Building a superpotential for the Haken exciton potential, one function at a time

In the continuum in three dimensions, H = −½∇² + V(r) in atomic units, with V(r) = −(1 + 2(e^(−2r) + e^(−4r)))/r. Bound the lowest level E with ℓ = 0 and with ℓ = 1 by factorizing H. Errors are relative to the binding energy.

Bounds are rounded outwards (lower ones down, upper ones up). Errors come from the printed numbers, unless stated otherwise; those marked "under" are worst cases, rounded up.

For ℓ = 0 and any φ(r), let A = d/dr − 1/r + φ. On reduced radial functions H = ½A†A + L, where L = V + ½(φ′ + 2φ/r − φ²), so E ≥ inf L (Barta), as A†A ≥ 0. If the solution of Au = 0 has a finite norm and energy, it gives the upper bound ⟨L⟩. Maximizing inf L is a convex problem. Of 27 candidate terms, each step adds the one that does best and can be rounded and proved in interval arithmetic, with near ties going to the shorter formula. A few of the others, picked by rank, are compared with it, using unrounded and uncertified optima. The tables give each step's bounds, L at a few radii, and the time to round and prove the lower bound. Errors are measured from the middle of the node count's interval.

1. Alone, 1/(1 + r) leaves an error of 20%. Using e^(−r) instead would make it 1.4 times as large, and using 1/√r instead would make it 8.0 times as large. With φ = 5.5/(1 + r), L = −1/r + 5.5/(r(1 + r)) − 17.875/(1 + r)² − 2e^(−2r)/r − 2e^(−4r)/r ≥ −5.7, tightest at r ≈ 0.21. Here u = r (1 + r)^(−11/2).
2. Adding a constant removes 96% of the error. That gain would be 99% as large with r/√(1 + r²), 92% with e^(−2r) and under 1% with 1/r. With φ = 2.8/(1 + r) + 2.2, L = 1.2/r − 2.42 + 2.8/(r(1 + r)) − 6.16/(1 + r) − 5.32/(1 + r)² − 2e^(−2r)/r − 2e^(−4r)/r ≥ −4.795, tightest at r ≈ 0.33. Here u = r (1 + r)^(−2.8) exp(−2.2r).
3. Adding r e^(−2r) removes 84% of the error. That gain would be 99% as large with r/(0.25 + r²), 82% with 1/(0.5 + r) and 27% with 1/r. With φ = 2.52/(1 + r) + 2.486 − 0.396r e^(−2r), L = 1.486/r − 3.090098 + 2.52/(r(1 + r)) − 6.26472/(1 + r) − 4.4352/(1 + r)² − 2e^(−2r)/r − 0.594e^(−2r) + 1.380456r e^(−2r) + 0.99792r e^(−2r)/(1 + r) − 2e^(−4r)/r − 0.078408r²e^(−4r) ≥ −4.7636, tightest at r ≈ 0.12 and 0.51.
4. Adding e^(−2r) removes 90% of the error. That gain would be 99.7% as large with r/(1 + r²). With φ = 1.43/(1 + r) + 2.9419 − 0.169r e^(−2r) + 0.62953e^(−2r), φ′ = −1.43/(1 + r)² + 0.169(2r − 1)e^(−2r) − 1.25906e^(−2r) and L ≥ −4.75841, tightest at r ≈ 0.12 and 0.42.
5. Adding 1/(0.5 + r) removes 91% of the error. That gain would be 99% as large with r/(0.25 + r²). With φ = 1.71/(1 + r) + 2.868 − 0.28393r e^(−2r) + 0.53744e^(−2r) − 0.057719/(0.5 + r), φ′ = −1.71/(1 + r)² + 0.28393(2r − 1)e^(−2r) − 1.07488e^(−2r) + 0.230876/(1 + 2r)² and L ≥ −4.757879, tightest at r ≈ 0.13, 0.34 and 0.87.

A validated node count gives −4.75782745 < E < −4.75782744.
step | lower | error | upper | error | L(0.04) | L(0.15) | L(0.31) | L(0.58) | L(1) | time
1 | −5.7 | 20% | −4.64 | 2.5% | 1.92 | −5.49 | −5.44 | −4.30 | −3.03 | 10 ms
2 | −4.795 | 0.78% | −4.75718 | 0.014% | −4.717 | −4.762 | −4.794 | −4.745 | −4.537 | 40 ms
3 | −4.7636 | 0.12% | −4.757801 | 0.00056% | −4.7126 | −4.7622 | −4.7600 | −4.7626 | −4.7200 | 80 ms
4 | −4.75841 | 0.012% | −4.757827417 | under 7×10⁻⁷% | −4.7470 | −4.75831 | −4.75821 | −4.75798 | −4.75691 | 0.2 s
5 | −4.757879 | 0.0011% | −4.757827399 | 9.7×10⁻⁷% | −4.757574 | −4.757874 | −4.757877 | −4.757809 | −4.757764 | 0.3 s

Refitting without one term multiplies the final unrounded error by 260 (1/(1 + r)), 260 (a constant), 40 (r e^(−2r)), 37 (e^(−2r)) and 12 (1/(0.5 + r)). At step 4 the dual optimum (uncertified), the lowest-energy distribution that these terms can't rule out, puts probabilities 0.3109, 0.6623 and 0.0268 at r ≈ 0.1116, 0.4332 and 1.538. Its ⟨r⟩ ≈ 0.363 and ⟨V⟩ ≈ −14.2 compare with the true 0.361 and −14.1.

For ℓ = 1, L = V + ½(φ′ + 4φ/r − φ²).

1. Alone, 1/√r leaves an error of 21%. Using 1/(1 + r) instead would make it 2.0 times as large, and using 1/r instead would make it 3.6 times as large. With φ = 1/√r, L = 1.75/r^(3/2) − 1.5/r − 2e^(−2r)/r − 2e^(−4r)/r ≥ −0.165, tightest at r ≈ 2.9. Here u = r² exp(−2√r).
2. Adding 1/(2 + r) removes 73% of the error. That gain would be 87% as large with r e^(−r). With φ = 3.5/√r − 6.9/(2 + r), L = 6.125/r^(3/2) − 7.125/r − 13.8/(r(2 + r)) + 24.15/(√r (2 + r)) − 20.355/(2 + r)² − 2e^(−2r)/r − 2e^(−4r)/r ≥ −0.1441, tightest at r ≈ 5.3. Here u = r² (2 + r)^(6.9) exp(−7√r).
3. Adding r e^(−0.05r) removes 70% of the error. That gain would be 92% as large with r/√(25 + r²). With φ = 2/√r − 3.117/(2 + r) + 0.0275r e^(−0.05r), L = 3.5/r^(3/2) − 3/r + 0.06875e^(−0.05r) − 0.055√r e^(−0.05r) − 0.0006875r e^(−0.05r) − 0.000378125r²e^(−0.1r) − 6.234/(r(2 + r)) + 6.234/(√r (2 + r)) + 0.0857175r e^(−0.05r)/(2 + r) − 3.2993445/(2 + r)² − 2e^(−2r)/r − 2e^(−4r)/r ≥ −0.1387, tightest at r ≈ 2.9 and 11.

A validated node count gives −0.136370 < E < −0.136369.
step | lower | error | upper | error | L(0.8) | L(2.3) | L(4.1) | L(6.6) | L(10) | time
1 | −0.165 | 21% | −0.123 | 9.8% | −0.036 | −0.159 | −0.155 | −0.124 | −0.095 | 20 ms
2 | −0.1441 | 5.7% | −0.1280 | 6.1% | −0.0669 | −0.1436 | −0.1437 | −0.1436 | −0.1388 | 40 ms
3 | −0.1387 | 1.7% | −0.13606 | 0.23% | −0.1383 | −0.1378 | −0.1378 | −0.1370 | −0.1384 | 80 ms

At step 3 the dual optimum (uncertified), the lowest-energy distribution that these terms can't rule out, puts probabilities 0.0217, 0.7604 and 0.2179 at r ≈ 0.8068, 2.879 and 11.35. Its ⟨r⟩ ≈ 4.68 and ⟨V⟩ ≈ −0.325 compare with the true 4.42 and −0.315.

These factorizations alone put the excitation energy between 4.6191 and 4.6219.